A bulk donor with Rashba coupling, in a Zeeman field

In effective atomic units, H = ½p² + 0.4(σ_xp_y − σ_yp_x) − 0.05σ_z − 1/r, with Pauli matrices σ. Enclose E, the lowest level with J_z = L_z + σ_z/2 = 1/2 and odd parity in z, in the 3D continuum.

Bounds, including intermediate ones, are rounded outwards (lower ones down, upper ones up). Gaps and percentages come from the printed numbers.

Without the attraction, H₀ has the lowest band ½p² − √((0.4p_y)² + (0.4p_x)² + 0.05²). At its minimum the spin makes an angle with the field whose cosine is 0.3125, and the energy is E₀ = −0.4²/2 − 0.05²/0.32 ≈ −0.08781.

Absorbing the coupling into a matrix gauge field costs at most (0.16 + 0.16)/2, so the diamagnetic inequality in z > 0 gives E ≥ −0.125 − 0.16 − 0.05 = −0.335. Giving 0.275p² to the attraction puts its lowest level in this sector, n = 2, at −0.125/0.55. Then the band of H₀ − 0.275p² starts at −0.4²/0.9 − 0.45·0.05²/0.32 ≥ −0.1813. Together, E ≥ −0.4086. From above, the trial function r e^(−λr) with nℓ, m, spin = 2p, 0, ↑ has ⟨H⟩ = 0.5λ² − 0.5λ − 0.05, and λ = 0.5 gives E ≤ −0.175.

To prove E ≥ ε, show that H − ε has no negative eigenvalue. For a share t of the kinetic energy, write H − ε = [t(p² + λ²)/2 − 1/r] + W. The bracket is diagonal in the Sturmians, which are Coulomb functions with the common exponent λ and ⟨1/r⟩ = 1. Its entries are tλn − 1, with n = radial nodes + ℓ + 1, so only the first few are negative. If W ≥ 0, then W ≥ WP(PWP)⁻¹PW for any projector P (Aronszajn), and with P on a few Sturmians that leaves a finite matrix. For one function φ, with w = ⟨s, Wφ⟩ on each Sturmian s, the determinant changes sign, so that one negative eigenvalue is lifted, if ⟨φ, Wφ⟩ + Σw²/(tλn − 1) < 0. Sturmians left out of a table have w = 0.

Take t = 0.5, λ = 0.8 and ε = −0.324. Then the band of H₀ − 0.25p² starts at −0.4²/1 − 0.5·0.05²/0.32 ≥ −0.16391. That is at least ε + tλ²/2 = −0.164, so W ≥ 0. For the single Sturmian φ with nℓ, m, spin = 2p, 0, ↑,
  Wφ = [0.8/r + 0.004 + 0.4(σ_xp_y − σ_yp_x) − 0.05σ_z]φ.
The table has each operator's element between s and φ at λ = 1. By scaling, w is their sum with the weights 0.004/0.8 = 0.005, 0.4 and −0.05/0.8 = −0.0625, plus 0.8 for s = φ.
s (nℓ, m, spin) | overlap | σ_xp_y − σ_yp_x | σ_z | w | tλn − 1 | w²/(tλn − 1)
2p, 0, ↑ | 2 | 0 | 2 | 0.6850 | −0.2 | −2.346
3p, 0, ↑ | −1 | 0 | −1 | 0.05750 | 0.2 | 0.01653
3d, 1, ↓ | 0 | −√2 | 0 | −0.5657 | 0.2 | 1.600
The last column and ⟨φ, Wφ⟩ = 0.6850 add up to −0.044 < 0. That lifts the bracket's only negative entry, so E ≥ −0.324.

Now P takes all Sturmians with n ≤ N. The upper bound is Rayleigh–Ritz's in the same shells, with its own λ, and both are checked in interval arithmetic.
N | functions | λ | t | lower | upper | gap/binding | seconds, given λ
2 | 1 | 0.8 | 0.5 | −0.324 | −0.175 | 0.88 | 0.009
3 | 3 | 0.75 | 0.44 | −0.275 | −0.242 | 0.19 | 0.009
4 | 6 | 0.7 | 0.45 | −0.2616 | −0.2537 | 0.047 | 0.009
6 | 15 | 0.7 | 0.44 | −0.257561 | −0.25734 | 0.0013 | 0.009
8 | 28 | 0.7 | 0.44 | −0.2574650 | −0.2574603 | 2.8e-5 | 0.01
11 | 55 | 0.7 | 0.44 | −0.2574630956 | −0.2574630866 | 5.3e-8 | 0.01
With E₀ = −0.0878125, the binding energy obeys 0.1696505866 ≤ E₀ − E ≤ 0.1696505956, and relative gaps use its lower end. The earlier lower bounds fall short of the best upper one by 46% (diamagnetic inequality), 89% (shared kinetic energy) and 39% (one-function projection).

Perturbation theory from −1/8 adds −0.05 at first order, and −0.16 (ℓ = 2) at second order. Its total, −0.3350, is below the best lower bound by 46% of the binding energy.

Keeping only the lowest angular momenta, at N = 8 and the same λ, with t searched afresh:
max ℓ | its weight in ψ at N = 11 (uncertified) | lower | upper
1 | 0.6688 | −0.330 | −0.174
2 | 0.2499 | −0.274 | −0.243
3 | 0.0672 | −0.2613 | −0.2541
4 | 0.0116 | −0.25792 | −0.25694
5 | 0.0022 | −0.257546 | −0.257367

The best Ritz function's moments (uncertified), with the first trial's in brackets, are ⟨1/r⟩ ≈ 0.296 (0.250), ⟨r⟩ ≈ 4.15 (5.00), ⟨σ_xp_y − σ_yp_x⟩ ≈ −0.428 (0) and ⟨σ_z⟩ ≈ 0.476 (1.00).

Other levels, bounded the same way:
sector | level | lower | upper | level − E ≥ | ≤
J_z = 1/2, even in z | 1 | −0.67645 | −0.67644 | −0.41899 | −0.41897
J_z = −1/2, even in z | 1 | −0.61319 | −0.61318 | −0.35573 | −0.35571
J_z = 3/2, even in z | 1 | −0.30982 | −0.30981 | −0.05236 | −0.05234

Varying a factor on the coupling:
factor | E₀ | binding at least | at most
0.3 | −0.05 | 0.13185 | 0.13187
0.7 | −0.05514 | 0.15906 | 0.15907
1 | −0.08781 | 0.16965 | 0.16966
1.4 | −0.1608 | 0.17888 | 0.17889